Raising a lower bound a few operators at a time: 8 electrons in 6 orbitals of the molecule C=NONC=O with its C1–N2–O3–N4 dihedral at 30°

The molecule C₂H₄N₂O₂ (SMILES C=NONC=O, with its heavy atoms numbered from the left), turned about its N2–O3 bond so that the dihedral C1–N2–O3–N4 is 30° (from 1°). Bond lengths in Å: C1–N2 1.25; C1–H7 1.07. We keep 8 electrons in 6 localized RHF/6-31G orbitals, and freeze the other 38. Filled in the mean field: 1 = σ(C1–H7), 2 = p(O3), 3 = sp(N2), 4 = π(C1–N2). Empty: 5 = π*(C1–N2), 6 = σ*(C1–H7).

Let a_p and b_p remove an up and a down electron from orbital p, and E_pq = a_p†a_q + b_p†b_q. Then H = Σ h_pq E_pq + ½ Σ (pq|rs) (E_pq E_rs − δ_qr E_ps) is defined by these rounded integrals, with h_pq = h_qp and (pq|rs) = (qp|rs) = (rs|pq). Any others are set to zero. That can drop small repulsion integrals, apart from their mean field, which we add to h. With that and the rounding, this H is only a model of the active space. Energies are in millihartree.
h11 = −3130, h22 = −2972, h33 = −3522, h44 = −3252, h55 = −2970, h66 = −2185, h12 = −5, h13 = −46, h16 = −270, h23 = −39, h24 = −106, h25 = 53, h26 = 2, h34 = 2, h35 = 3, h36 = 35, h45 = 296, h56 = 2
(11|11) = 698, (11|22) = 186, (11|33) = 283, (11|44) = 381, (11|55) = 415, (11|66) = 645, (22|22) = 774, (22|33) = 327, (22|44) = 288, (22|55) = 299, (22|66) = 188, (33|33) = 781, (33|44) = 483, (33|55) = 486, (33|66) = 277, (44|44) = 504, (44|55) = 506, (44|66) = 371, (55|55) = 533, (55|66) = 403, (66|66) = 648
(13|13) = 2, (14|14) = 19, (15|15) = 28, (16|16) = 158, (23|23) = 2, (24|24) = 4, (25|25) = 20, (34|34) = 39, (35|35) = 43, (36|36) = 5, (45|45) = 160, (46|46) = 11, (56|56) = 18
(11|12) = −2, (11|13) = −11, (11|16) = 9, (11|24) = −17, (11|25) = −34, (11|26) = 3, (11|36) = 16, (11|45) = 101, (22|13) = 3, (22|16) = 27, (22|24) = 8, (22|25) = 83, (22|26) = −8, (22|35) = −2, (22|36) = −6, (22|45) = −63, (33|13) = 8, (33|16) = 35, (33|24) = 23, (33|25) = −20, (33|36) = −35, (33|45) = −172, (44|13) = 6, (44|16) = 75, (44|24) = 5, (44|25) = −31, (44|36) = −7, (44|45) = −46, (55|13) = 4, (55|16) = 89, (55|24) = 2, (55|25) = −32, (55|36) = −6, (55|45) = −27, (66|12) = −2, (66|13) = −10, (66|16) = −17, (66|24) = −16, (66|25) = −31, (66|26) = 3, (66|36) = 19, (66|45) = 95
(12|14) = −3, (12|15) = −4, (12|46) = −2, (12|56) = −3, (13|16) = 8, (13|45) = −3, (14|15) = 22, (14|26) = −2, (14|35) = −3, (14|46) = 12, (14|56) = 16, (15|26) = −3, (15|34) = 3, (15|35) = −7, (15|46) = 15, (15|56) = 20, (16|24) = −5, (16|25) = −9, (16|36) = −6, (16|45) = 34, (23|34) = 5, (23|35) = −5, (24|36) = −2, (24|45) = −23, (25|45) = −7, (26|46) = −2, (26|56) = −3, (34|35) = −39, (34|46) = −2, (34|56) = 3, (35|45) = 2, (35|56) = −6, (36|45) = 15, (46|56) = 14

E₀ is the lowest energy of this finite-basis H for 8 electrons with total spin 0. ⟨H⟩ is linear in the moments γ_pq = ⟨E_pq⟩ and Γ(pq|rs) = ⟨E_pq E_rs⟩ − δ_qr γ_ps, the spin-free one- and two-electron reduced density matrices (RDMs). As H is real, we can take the state to be real, with γ_pq = γ_qp and Γ(pq|rs) = Γ(rs|pq) = Γ(qp|sr). Minimizing ⟨H⟩ over all values of the moments that meet a chosen set of necessary conditions is a semidefinite program, and gives a lower bound (the variational 2-RDM method, or bootstrap).

Our operators are the excitations E_pq, the triplet excitations M_pq = √6 b_p†a_q, the singlet pairs S_pq = b_q a_p + b_p a_q, the triplet pairs T_pq = √6 a_q a_p, the hole pairs S† and T†, and c_p = √2 a_p and c†. The square roots only clear fractions. Averaging a state over all directions of its spin leaves γ and Γ unchanged, so we always do so, for trial states too. Then γ and Γ determine the averages of our operators' products. Normal ordering gives
⟨E_pq†E_rs⟩ = δ_pr γ_qs + Γ(qp|rs)
⟨M_pq†M_rs⟩ = 3δ_pr γ_qs − Γ(qp|rs) − 2Γ(qs|rp)

The N-representability conditions that we impose are:
- Sum rules, two for the number of electrons and one for the total spin: Σ γ_pp = 8, Σ_r Γ(pq|rr) = 7γ_pq and Σ_r Γ(pr|rq) = −2γ_pq.
- Box bounds: 0 ≤ γ_pp ≤ 2, 0 ≤ Γ(pp|qq) ≤ 4, and any other γ is within ±1 and Γ within ±2.
- ⟨A†A⟩ ≥ 0 for each single operator A above.
- The square O†O has ⟨O†O⟩ ≥ 0 for every real combination O of the operators in a chosen basis, so that their moment matrix ⟨A†B⟩ is positive semidefinite. It has a block for each type of operator, and the constant 1 counts as type E. Complete blocks give the P (S, T), Q (S†, T†) and G (E, M) conditions.

This H is small enough to diagonalize, so we do that first. To make a trial state, we take the main kets of the exact lowest state, and optimize and round their amplitudes. This trial state, which we don't normalize, gives an upper bound. In its kets, pq creates the singlet pair a_p†b_q† + a_q†b_p†, and pp creates a_p†b_p†.
ψ = 200|11 22 33 44⟩ − 42|11 22 33 55⟩ − 17|22 33 44 66⟩ − 7|11 22 44 55⟩ − 5|11 24 33 55⟩ + 4|14 22 33 56⟩ + 4|22 33 55 66⟩ − 3|22 33 44 55⟩ + 2|11 22 33 45⟩ − 2|11 22 36 45⟩ − 2|11 33 44 55⟩ − 2|13 22 44 55⟩ + |11 25 33 44⟩ − |12 33 44 56⟩ − |13 22 44 66⟩
Its energy is U ≈ −15388.012, and its correlation energy, counted from its first ket, is 53. The orbitals hold 1.98, 2.00, 2.00, 1.91, 0.09 and 0.02 electrons. By the gap we mean U minus the lower bound, and by a gain or loss a rise or fall of the lower bound. We also solve with complete blocks beforehand, and use that bound and E₀ to judge our progress and decide when to stop.

We start from 72 operators, and add 4 by a quick search that, after each solve, takes the candidate with the highest estimated gain per operator. That gives this basis:
Complete blocks: S, S†, T, T†
Block E: E16, E45, E54, E61
The bound is then −15397.82.

At each step we look for single operators or small groups that would rule out the current minimizer, and shortlist them, mainly by cheap estimates that use ψ. We try each candidate by solving again, and keep the one that raises the bound most per operator. Those that we show or work through are picked afterwards: the winner, and a sample that favours large gains and violations. Choices are made before rounding, and ties or very near ties are broken arbitrarily. Gains, losses and computed bounds follow from the rounded gaps, so a very small gain or loss shows as zero. Moments, matrix entries, weights and other diagnostics are each rounded from unrounded values, so they can disagree in the last digits, or show as zero when small. Numbers are computed in floating point unless they are called proved. Proved bounds are rounded outwards, and the windows between them come from the printed numbers, as do percentages. By the minimizer we mean the optimal moments, taken near their analytic centre if they aren't unique.

The dual solution is a certificate: it writes ⟨H⟩ as the bound plus nonnegative terms, such as weighted squares. A term's slack is its value in ψ, so the slacks add up to the gap and show where the bound, or ψ, falls short. In a tight certificate, an operator's square can therefore have a large weight only if the operator nearly annihilates ψ. A certificate's split into squares isn't unique, so squares that we quote in different places can come from different splits.

Step 1. The gap is 9.81. We try 29 candidates, and show 9.
Slack in each block or other part of the certificate, leaving out any that rounds to zero: E 0.8, S 1.7, S† 3.8, T† 3.5.
(a) The minimizer has Γ(36|45) = −0.16 (−0.04 in ψ; coefficient 30 in ⟨H⟩, counting every term with this moment). For A = E45, B = E54 and C = E63,
⟨A†A⟩ = γ55 + Γ(45|54) = 0.091
⟨A†B⟩ = Γ(45|45) = −0.411, ⟨B†B⟩ = γ44 + Γ(45|54) = 1.90
⟨A†C⟩ = Γ(36|45) = −0.158, ⟨B†C⟩ = Γ(36|54) = −0.01, ⟨C†C⟩ = γ33 + Γ(36|63) = 1.97
So O = A + 0.2B + 0.1C has ⟨O†O⟩ = −0.010, against 0.016 in ψ.
Adding E63 gains 1.05.
(b) The minimizer has Γ(36|45) = −0.16 (−0.04 in ψ; coefficient 30 in ⟨H⟩), Γ(36|54) = −0.006 (0.008 in ψ; coefficient 30 in ⟨H⟩), γ44 = 1.91, γ55 = 0.098, γ66 = 0.028, Γ(36|63) = −0.020, Γ(45|45) = −0.41 and Γ(45|54) = −0.008. For O = E36 + 0.9 E45 + 0.3 E54,
⟨O†O⟩ = [γ66 + Γ(36|63)] + 0.81[γ55 + Γ(45|54)] + 0.09[γ44 + Γ(45|54)] + 1.8Γ(36|54) + 0.6Γ(36|45) + 0.54Γ(45|45) = 0.008 + 0.073 + 0.171 − 0.011 − 0.096 − 0.221 = −0.076, against 0.018 in ψ.
Adding E36 gains 1.93.
Gains from other candidates: E11 → 0.22; E22 → 0.17; E24 → 0.49; E44 → 0.14; E55 → 0.65; E66 → 0.27; M16, M44 and M61 → 0.38.
We keep E36, which moves an electron from σ*(C1–H7) to sp(N2). Since E36 puts an electron into the nearly full sp(N2), it nearly annihilates ψ, and its square averages to only 0.0008 there. The new certificate has E36 in the square of E45 + 0.42 E36 + 0.23 E54 + 0.21 E16 + …, with weight 110, and its cross terms with E36 supply 21 of the coefficient 30 of Γ(36|45) in ⟨H⟩.

In tables, O combines the new operators, and perhaps some already in the basis, so that its square has a negative average at the minimizer.

Step 2. The gap is 7.88. We try 31 candidates, and show 6.
Terms with most slack, taking at most one from each block: the square of S15† + 0.74 S14† − 0.16 S35† − 0.15 S12† + … with weight 99 has 1.8; the square of S56 + 0.95 S46 + 0.16 S15 + 0.1 S14 + … with weight 57 has 1.2; the square of T12† − 0.99 T45† + 0.8 T16† − 0.61 T35† + … with weight 35 has 0.6.
The minimizer has Γ(14|46) = −0.021 (0.001 in ψ; coefficient 24 in ⟨H⟩), Γ(16|16) = −0.212 (−0.17 in ψ; coefficient 158 in ⟨H⟩), γ11 = 1.98, γ44 = 1.912, γ66 = 0.025, Γ(11|66) = 0.002, Γ(16|44) = 0.008, Γ(16|61) = −0.001 and Γ(44|44) = 1.911. For O = M16 − M44 − 0.1 M61,
⟨O†O⟩ = [3γ66 − 2Γ(11|66) − Γ(16|61)] + [3γ44 − 3Γ(44|44)] + 0.01[3γ11 − 2Γ(11|66) − Γ(16|61)] + 1.8[2Γ(14|46) + Γ(16|44)] + 0.6Γ(16|16) = 0.072 + 0.003 + 0.059 − 0.061 − 0.127 = −0.054, against 0.016 in ψ.
Adding M16, M44 and M61 gains 0.16.
Other candidates:
add | O | ⟨O†O⟩ | in ψ | gain
E25 | E25 − 0.8 E16 − 0.14 E61 | −0.018 | 0.013 | 0.57
E52 | E16 + 0.1 E61 − 0.07 E52 | −0.0061 | 0.0094 | 0.91
E53 | E16 + 0.1 E61 + 0.03 E53 + 0.03 E54 | −0.0012 | 0.0025 | 0.05
E55 | E16 + 0.3 E55 + 0.1 E61 | −0.018 | 0.018 | 0.43
M16, M55, M61 | M16 + M55 − 0.1 M61 | −0.055 | 0.012 | 0.14
We keep E52, which moves an electron from p(O3) to π*(C1–N2).

Step 3. The gap is 6.97. We try 31 candidates, and show 6.
The minimizer has Γ(16|55) = −0.054 (0.00 in ψ; coefficient 178 in ⟨H⟩), γ11 = 1.98, γ55 = 0.10, γ66 = 0.025, Γ(16|16) = −0.210, Γ(16|61) = −0.001 and Γ(55|55) = 0.09. For O = E16 + 0.3 E55 + 0.1 E61,
⟨O†O⟩ = [γ66 + Γ(16|61)] + 0.09[γ55 + Γ(55|55)] + 0.01[γ11 + Γ(16|61)] + 0.66Γ(16|55) + 0.2Γ(16|16) = 0.0240 + 0.0171 + 0.0198 − 0.0356 − 0.0420 = −0.0167, against 0.018 in ψ.
Adding E55 gains 0.43.
Other candidates:
add | O | ⟨O†O⟩ | in ψ | gain
E25 | E16 − E25 − 0.3 E45 + 0.1 E61 | −0.0058 | 0.0019 | 0.06
E33 | E16 − 0.9 E45 − 0.16 E54 + 0.08 E61 + 0.03 E33 | −0.0027 | 0.0042 | 0.19
E44 | E45 + 0.7 E36 + 0.24 E54 − 0.03 E44 − 0.02 E52 | −0.0017 | 0.0035 | 0.16
M16, M44, M61 | M16 − M44 − 0.1 M61 | −0.050 | 0.016 | 0.14
M16, M55, M61 | M16 + M55 − 0.1 M61 | −0.055 | 0.012 | 0.15
We keep E55, which counts the electrons in π*(C1–N2). The new certificate has E55 in the square of E16 + 0.75 E45 + 0.3 E36 + 0.04 E55 + …, with weight 141.

Step 4. The gap is 6.54. We try 31 candidates, and show 10.
The minimizer has Γ(16|16) = −0.21 (−0.17 in ψ; coefficient 158 in ⟨H⟩). For A = E16, B = E23, C = E45 and D = E61,
⟨A†A⟩ = γ66 + Γ(16|61) = 0.02384
⟨A†B⟩ = Γ(16|32) = −0.00129, ⟨B†B⟩ = γ33 + Γ(23|32) = 0.0021
⟨A†C⟩ = Γ(16|54) = 0.0178, ⟨B†C⟩ = Γ(23|54) = 0, ⟨C†C⟩ = γ55 + Γ(45|54) = 0.088
⟨A†D⟩ = Γ(16|16) = −0.2080, ⟨B†D⟩ = Γ(16|23) = −0.0010, ⟨C†D⟩ = Γ(16|45) = −0.055, ⟨D†D⟩ = γ11 + Γ(16|61) = 1.975
So O = A + 0.5B − 0.14C + 0.1D has ⟨O†O⟩ = −0.00059, against 0.0014 in ψ.
Adding E23 gains 0.01.
Other candidates:
add | O | ⟨O†O⟩ | in ψ | gain
E11 | E45 − 0.9 E16 + 0.2 E54 − 0.07 E61 − 0.03 E11 | −0.0034 | 0.0043 | 0.23
E25 | E16 − E25 − 0.3 E45 + 0.1 E61 | −0.0053 | 0.0019 | 0.03
E26 | E26 + 0.4 E36 + 0.07 E16 + 0.02 E54 | −0.00022 | 0.00030 | 0.00
E35 | E45 − 0.4 E35 − 0.2 E16 + 0.2 E54 − 0.02 E52 | −0.00078 | 0.0020 | 0.00
E63 | E45 − 0.3 E16 + 0.2 E54 + 0.04 E63 | −0.0018 | 0.0027 | 0.28
E66 | E45 − 0.3 E16 + 0.3 E66 + 0.2 E54 | −0.0049 | 0.0054 | 0.06
M11, M44 | M11 + 0.9 M44 | −0.031 | 0.0053 | 0.13
M11, M55 | M11 − M55 | −0.041 | 0.012 | 0.17
M16, M54, M61 | M16 − 0.1 M61 − 0.06 M54 | −0.015 | 0.011 | 0.63
We keep E63, which moves an electron from sp(N2) to σ*(C1–H7). The new certificate has E63 in the square of E45 − 0.85 E16 + 0.19 E54 + 0.03 E63 + …, with weight 96, and its cross terms with E63 supply 6.3 of the coefficient 30 of Γ(36|45) in ⟨H⟩.

Step 5. The gap is 6.26. We try 31 candidates, and show 8.
Slack by part: E 0.5, S 1.5, S† 3.2, T† 1.1.
The minimizer has γ11 = 1.977, γ44 = 1.912, Γ(11|11) = 1.976, Γ(11|44) = 3.797, Γ(14|41) = −1.888 and Γ(44|44) = 1.909. For O = M11 + 0.9 M44,
⟨O†O⟩ = [3γ11 − 3Γ(11|11)] + 0.81[3γ44 − 3Γ(44|44)] − 1.8[Γ(11|44) + 2Γ(14|41)] = 0.003 + 0.007 − 0.038 = −0.028, against 0.0053 in ψ.
Adding M11 and M44 gains 0.09.
Other candidates:
add | O | ⟨O†O⟩ | in ψ | gain
1 | E45 − 0.9 E16 + 0.2 E54 − 0.07 E61 + 0.03 E63 − 0.06 | −0.0032 | 0.0035 | 0.21
E11 | E45 − 0.3 E16 + 0.2 E54 − 0.03 E11 + 0.03 E63 | −0.0021 | 0.0035 | 0.25
E22 | E45 − 0.9 E16 + 0.2 E54 − 0.07 E61 − 0.03 E22 + 0.03 E63 | −0.0031 | 0.0035 | 0.21
E23 | E16 + 0.5 E23 + 0.1 E61 + 0.03 E54 − 0.02 E52 | −0.00040 | 0.0016 | 0.01
E26 | E26 + 0.4 E36 + 0.01 E54 | −0.00019 | 0.000064 | 0.00
E46, E51 | E46 + 0.1 E51 | −0.010 | 0.013 | 0.04
M16, M54, M61 | M16 − 0.1 M61 − 0.06 M54 | −0.015 | 0.011 | 0.67
We keep E11, which counts the electrons in σ(C1–H7).

Step 6. The gap is 6.01. We try 30 candidates, and show 9.
(a) The minimizer has Γ(16|16) = −0.20 (−0.17 in ψ; coefficient 158 in ⟨H⟩) and Γ(16|25) = 0.029 (0.009 in ψ; coefficient −18 in ⟨H⟩). For A = E25, B = E16 and C = E61,
⟨A†A⟩ = γ55 + Γ(25|52) = 0.0022
⟨A†B⟩ = Γ(16|52) = −0.00043, ⟨B†B⟩ = γ66 + Γ(16|61) = 0.0233
⟨A†C⟩ = Γ(16|25) = 0.0288, ⟨B†C⟩ = Γ(16|16) = −0.2048, ⟨C†C⟩ = γ11 + Γ(16|61) = 1.98
So O = A − 0.9B − 0.1C has ⟨O†O⟩ = −0.0010, against 0.0048 in ψ.
Adding E25 gains 0.08.
(b) The minimizer has Γ(15|46) = −0.15 (−0.04 in ψ; coefficient 30 in ⟨H⟩) and Γ(16|16) = −0.20 (−0.17 in ψ; coefficient 158 in ⟨H⟩). For A = M16, B = M61 and C = M54,
⟨A†A⟩ = 3γ66 − 2Γ(11|66) − Γ(16|61) = 0.070
⟨A†B⟩ = −3Γ(16|16) = 0.614, ⟨B†B⟩ = 3γ11 − 2Γ(11|66) − Γ(16|61) = 5.93
⟨A†C⟩ = −2Γ(15|46) − Γ(16|45) = 0.35, ⟨B†C⟩ = −2Γ(14|56) − Γ(16|54) = 0.03, ⟨C†C⟩ = 3γ44 − 2Γ(44|55) − Γ(45|54) = 5.72
So O = A − 0.1B − 0.06C has ⟨O†O⟩ = −0.015, against 0.011 in ψ.
Adding M16, M54 and M61 gains 0.68.
(c) The minimizer has Γ(14|41) = −1.886 (−1.895 in ψ; coefficient 19 in ⟨H⟩), γ11 = 1.977, γ44 = 1.911, Γ(11|11) = 1.976, Γ(11|44) = 3.796 and Γ(44|44) = 1.908. For O = M11 + 0.9 M44,
⟨O†O⟩ = [3γ11 − 3Γ(11|11)] + 0.81[3γ44 − 3Γ(44|44)] − 1.8[Γ(11|44) + 2Γ(14|41)] = 0.003 + 0.007 − 0.043 = −0.033, against 0.0053 in ψ.
Adding M11 and M44 gains 0.05.
Gains from other candidates: E15, E46, E51 and E64 → 0.06; E34 → 0.00; E46 → 0.00; E46 and E51 → 0.04; M16, M45, M54 and M61 → 0.92; M55 and M66 → 0.06.
We keep M16, M45, M54 and M61. To see why M16 and M61 go together, note that M16|22 33 44 66⟩ = −M61|11 22 33 44⟩. These kets have amplitudes −17 and 200 in ψ, so they cancel in M16 − 0.085 M61. Its square averages to 0.0027 in ψ, against 0.046 for M16 alone. The new certificate has M61 in the square of M16 + 0.2 M45 − 0.1 M61 − 0.08 M54, with weight 35.

Step 7. The gap is 5.09. We try 39 candidates, and show 7.
Terms with most slack: the square of S15† + 0.62 S14† − 0.3 S35† + 0.26 S46† + … with weight 72 has 1.2; the square of S56 + 0.53 S46 + 0.27 S15 + 0.08 S14 + … with weight 70 has 0.8.
The off-diagonal moments that lower the minimizer's energy most, relative to ψ, are Γ(16|16) = −0.191 (−0.169 in ψ; coefficient 158 in ⟨H⟩), Γ(16|44) = −0.018 (0.000 in ψ; coefficient 150 in ⟨H⟩) and Γ(16|45) = −0.07 (−0.04 in ψ; coefficient 68 in ⟨H⟩).
Gains from some candidates: E14, E41, E56 and E65 → 0.33; M11 and M55 → 0.11; M25 → 0.02; M35 → 0.00; M44 → 0.06; M55 → 0.05; M55 and M66 → 0.11.
A larger group can help where its members can't. So when progress is slow, we may also add many of a block's operators at once, and repeatedly drop those that the certificate needs least. Of the groups along the way that are small enough for one step (never over 14) and keep over 15% of the gain that the pruning starts with, we take the one that gains most per operator. Blocks that are hardly violated or lack fewer than four operators are left out. A dash means that the operators added gain too little to be worth pruning, or that pruning left no such group.
block | lowest eigenvalue if complete | missing operators | gain from all | group left by pruning | its gain | per operator
E | −0.019 | 28 | 2.25 | 1, E66 | 0.38 | 0.19
M | −0.034 | 32 | 0.40 | M25, M55 | 0.11 | 0.055
We keep the constant and E66.

Step 8. The gap is 4.71. We try 32 candidates, and show 9.
(a) The minimizer has Γ(15|51) = −0.096 (−0.090 in ψ; coefficient 28 in ⟨H⟩) and Γ(14|41) = −1.887 (−1.895 in ψ; coefficient 19 in ⟨H⟩). For A = M11, B = M55 and C = M44,
⟨A†A⟩ = 3γ11 − 3Γ(11|11) = 0.000
⟨A†B⟩ = −Γ(11|55) − 2Γ(15|51) = 0.014, ⟨B†B⟩ = 3γ55 − 3Γ(55|55) = 0.000
⟨A†C⟩ = −Γ(11|44) − 2Γ(14|41) = −0.013, ⟨B†C⟩ = −Γ(44|55) − 2Γ(45|54) = −0.001, ⟨C†C⟩ = 3γ44 − 3Γ(44|44) = 0.01
So O = A − 0.8B + 0.5C has ⟨O†O⟩ = −0.032, against 0.0091 in ψ.
Adding M11, M44 and M55 gains 0.13, and separately they gain 0.00, 0.06 and 0.05.
(b) The minimizer has Γ(14|56) = −0.044 (−0.023 in ψ; coefficient 32 in ⟨H⟩) and Γ(14|46) = 0.017 (0.001 in ψ; coefficient 24 in ⟨H⟩). For A = E46, B = E56 and C = E41,
⟨A†A⟩ = γ66 + Γ(46|64) = 0
⟨A†B⟩ = Γ(46|65) = 0.0023, ⟨B†B⟩ = γ66 + Γ(56|65) = 0.021
⟨A†C⟩ = γ16 + Γ(14|46) = 0.009, ⟨B†C⟩ = Γ(14|56) = −0.044, ⟨C†C⟩ = γ11 + Γ(14|41) = 0.092
So O = A − 0.8B − 0.5C has ⟨O†O⟩ = −0.011, against 0.016 in ψ.
Adding E41, E46 and E56 gains 0.08, and separately they gain 0.00, 0.01 and 0.00.
Gains from other candidates: E14, E41, E56 and E65 → 0.59; E26 → 0.01; E33 → 0.11; E34 → 0.01; E44 → 0.10; M24 → 0.02; M44 → 0.06.
We keep E14, E41, E56 and E65.

Step 9. The gap is 4.12. We try 25 candidates, and show 7.
Slack by part: single operators 0.14, E 1.22, M 0.26, S 0.33, S† 1.37, T† 0.80.
add | O | ⟨O†O⟩ | in ψ | gain
E15 | E15 + 0.6 E14 + 0.4 E65 | −0.012 | 0.012 | 0.21
E44 | E16 + 0.3 E44 + 0.3 E55 − 0.1 E45 + 0.1 E61 − 0.6 | −0.0010 | 0.0015 | 0.13
E46 | E46 − 0.6 E56 − 0.4 E41 | −0.016 | 0.011 | 0.23
M11, M44, M55 | M55 − 0.8 M44 − 0.7 M11 − 0.7 M16 | −0.087 | 0.033 | 0.80
M44 | M16 + M44 − 0.1 M61 | −0.051 | 0.012 | 0.23
M55 | M55 − 0.9 M16 + 0.1 M61 | −0.051 | 0.011 | 0.22
M66 | M45 + 0.9 M66 − 0.21 M54 − 0.03 M61 | −0.0028 | 0.010 | 0.01
We keep M11, M44 and M55.

Step 10. The gap is 3.32. We try 26 candidates, and show 9.
Off the diagonal, the energy is lowered most by Γ(16|44) = −0.018 (0.000 in ψ; coefficient 150 in ⟨H⟩), Γ(16|16) = −0.185 (−0.169 in ψ; coefficient 158 in ⟨H⟩), Γ(45|45) = −0.409 (−0.401 in ψ; coefficient 160 in ⟨H⟩) and Γ(16|33) = −0.015 (−0.001 in ψ; coefficient 70 in ⟨H⟩).
add | O | ⟨O†O⟩ | in ψ | gain
E22 | E16 − 0.367 E22 + 0.093 E61 + 0.024 E54 − 0.016 E52 + 0.74 | −0.00011 | 0.00072 | 0.02
E33 | E16 − 0.36 E33 + 0.1 E61 + 0.02 E54 + 0.73 | −0.0010 | 0.0014 | 0.20
E46 | E46 − 0.9 E36 | −0.0030 | 0.0024 | 0.02
M22 | M11 + 0.9 M44 + 0.7 M22 | −0.0029 | 0.0024 | 0.08
M25 | M45 + 0.8 M25 − 0.3 M16 − 0.2 M54 | −0.0075 | 0.0040 | 0.08
M34, M66 | M66 + 0.8 M34 − 0.8 M44 | −0.028 | 0.017 | 0.16
M35 | M45 − 0.6 M35 − 0.2 M54 − 0.03 M61 | −0.010 | 0.0083 | 0.02
M52 | M45 − 0.22 M54 + 0.03 M52 − 0.03 M61 | −0.0039 | 0.0020 | 0.11
M66 | M66 + 0.7 M55 | −0.0048 | 0.0025 | 0.15
We keep E33, which counts the electrons in sp(N2). The new certificate has E33 in the square of E16 − 0.49 E66 − 0.11 E33 + 1.17 + …, with weight 329.

Step 11. The gap is 3.12. We try 27 candidates, and show 9.
(a) The minimizer has Γ(16|52) = 0.0007 (−0.0018 in ψ; coefficient −18 in ⟨H⟩) and Γ(25|52) = −0.095 (−0.091 in ψ; coefficient 20 in ⟨H⟩). For A = E16, B = E25, C = E45 and D = E61,
⟨A†A⟩ = γ66 + Γ(16|61) = 0.0191
⟨A†B⟩ = Γ(16|52) = 0.0007, ⟨B†B⟩ = γ55 + Γ(25|52) = 0.0028
⟨A†C⟩ = Γ(16|54) = 0.014, ⟨B†C⟩ = Γ(25|54) = −0.014, ⟨C†C⟩ = γ55 + Γ(45|54) = 0.09
⟨A†D⟩ = Γ(16|16) = −0.185, ⟨B†D⟩ = Γ(16|25) = 0.025, ⟨C†D⟩ = Γ(16|45) = −0.05, ⟨D†D⟩ = γ11 + Γ(16|61) = 1.98
So O = A − B − 0.2C + 0.1D has ⟨O†O⟩ = −0.0073, against 0.0010 in ψ.
Adding E25 gains 0.08.
(b) The minimizer has Γ(55|66) = 0.014 (0.004 in ψ) and Γ(66|66) = 0.019 (0.015 in ψ). For A = M66 and B = M55,
⟨A†A⟩ = 3γ66 − 3Γ(66|66) = 0.0022
⟨A†B⟩ = −Γ(55|66) − 2Γ(56|65) = −0.0057, ⟨B†B⟩ = 3γ55 − 3Γ(55|55) = 0.0051
So O = A + 0.8B has ⟨O†O⟩ = −0.0037, against 0.0025 in ψ.
Adding M66 gains 0.11.
Gains from other candidates: E21 → 0.01; E35 → 0.02; M25 → 0.07; M34, M43 and M66 → 0.12; M35 → 0.01; M52 → 0.09; M63 → 0.03.
We keep M66, which flips the spin in σ*(C1–H7). The new certificate has M66 in the square of M55 − 0.94 M11 + 0.75 M66 + 0.47 M16 + …, with weight 19, and its cross terms with M66 supply 53 of the coefficient 158 of Γ(16|61) in ⟨H⟩.

Step 12. The gap is 3.01. We try 25 candidates, and show 7.
(a) The minimizer has Γ(16|52) = 0.0003 (−0.0018 in ψ; coefficient −18 in ⟨H⟩) and Γ(16|25) = 0.028 (0.009 in ψ; coefficient −18 in ⟨H⟩). For A = E16, B = E25, C = E45 and D = E61,
⟨A†A⟩ = γ66 + Γ(16|61) = 0.0194
⟨A†B⟩ = Γ(16|52) = 0.0003, ⟨B†B⟩ = γ55 + Γ(25|52) = 0.0025
⟨A†C⟩ = Γ(16|54) = 0.014, ⟨B†C⟩ = Γ(25|54) = −0.013, ⟨C†C⟩ = γ55 + Γ(45|54) = 0.09
⟨A†D⟩ = Γ(16|16) = −0.186, ⟨B†D⟩ = Γ(16|25) = 0.028, ⟨C†D⟩ = Γ(16|45) = −0.05, ⟨D†D⟩ = γ11 + Γ(16|61) = 1.98
So O = A − B − 0.2C + 0.1D has ⟨O†O⟩ = −0.0069, against 0.0010 in ψ.
Adding E25 gains 0.08.
(b) The minimizer has Γ(36|64) = 0.005 (0.000 in ψ; coefficient 0 in ⟨H⟩) and Γ(66|66) = 0.019 (0.015 in ψ). For A = M34, B = M66 and C = M43,
⟨A†A⟩ = 3γ44 − 2Γ(33|44) − Γ(34|43) = 0.009
⟨A†B⟩ = −Γ(34|66) − 2Γ(36|64) = −0.010, ⟨B†B⟩ = 3γ66 − 3Γ(66|66) = 0.003
⟨A†C⟩ = −3Γ(34|34) = −0.047, ⟨B†C⟩ = −Γ(34|66) − 2Γ(36|64) = −0.010, ⟨C†C⟩ = 3γ33 − 2Γ(33|44) − Γ(34|43) = 0.27
So O = A + 0.9B + 0.2C has ⟨O†O⟩ = −0.018, against 0.0068 in ψ.
Adding M34 and M43 gains 0.01, and separately they gain 0.01 and 0.00.
Gains from other candidates: E34 → 0.05; E46 → 0.01; M34 → 0.01; M52 → 0.05; M63 → 0.03.
We keep E25, which moves an electron from π*(C1–N2) to p(O3). Since E25 puts an electron into the nearly full p(O3), it nearly annihilates ψ, and its square averages to only 0.0015 there. The new certificate has E25 in the square of E25 + 0.27 E45 − 0.13 E16 + 0.16 + …, with weight 74, and its cross terms with E25 supply 24 of the coefficient 106 of γ25 in ⟨H⟩.

With 21 operators added, the bound is −15390.943 and the gap is 2.931. We stop here, because little is left to gain in this way.

Gains from completing one block: E → 0.291; M → 0.345.
Completing every block, which gives all of P, Q and G, would leave a gap of 2.380. Adding the T1 and T2 conditions as well, ⟨O†O + OO†⟩ ≥ 0 for every cubic O, would leave 0.379.

To see which of the first 11 choices still matter, we take each out of the final basis in turn:
operators | gain when added | loss if removed now
E36 | 1.93 | 1.07
E52 | 0.91 | 0.60
E55 | 0.43 | 0.29
E63 | 0.28 | 0.22
E11 | 0.25 | 0.72
M16, M45, M54, M61 | 0.92 | 2.09
1, E66 | 0.38 | 0.78
E14, E41, E56, E65 | 0.59 | 1.46
M11, M44, M55 | 0.80 | 0.95
E33 | 0.20 | 0.15
M66 | 0.11 | 0.11

The sum-of-squares certificate for the conditions that we chose, rounded to rational numbers and verified in exact arithmetic, proves E₀ ≥ −15390.943. These are some of its main squares:
weight | operator | slack
310 | E16 − 0.28 E66 − 0.26 E11 + 0.71 + … | 0.23
189 | S33† − 0.1 S45† − 0.06 S36† + 0.05 S44† + … | 0.02
172 | E45 + 0.79 E11 + 0.79 E66 − 1.7 + … | 0.21
106 | M16 + 0.11 M66 − 0.1 M61 + 0.07 M45 + … | 0.17
47 | E56 − 0.7 E14 + 0.43 E41 − 0.27 E65 + … | 0.81
46 | S55 + 0.22 S66 + 0.21 S44 + 0.19 S16 + … | 0.15
The sum E11 + E66 counts the electrons in σ(C1–H7) and σ*(C1–H7) together, and that number fluctuates much less than its parts: its variance is 0.0015 in ψ, against 0.031 for E66 alone.

With the trial state, we have proved −15390.943 ≤ E₀ ≤ −15388.012, a window of 2.931, or 5.5% of ψ's correlation energy. Our earlier diagonalization gave E₀ ≈ −15388.383, so the lower bound is off by 2.560 and the upper by 0.371.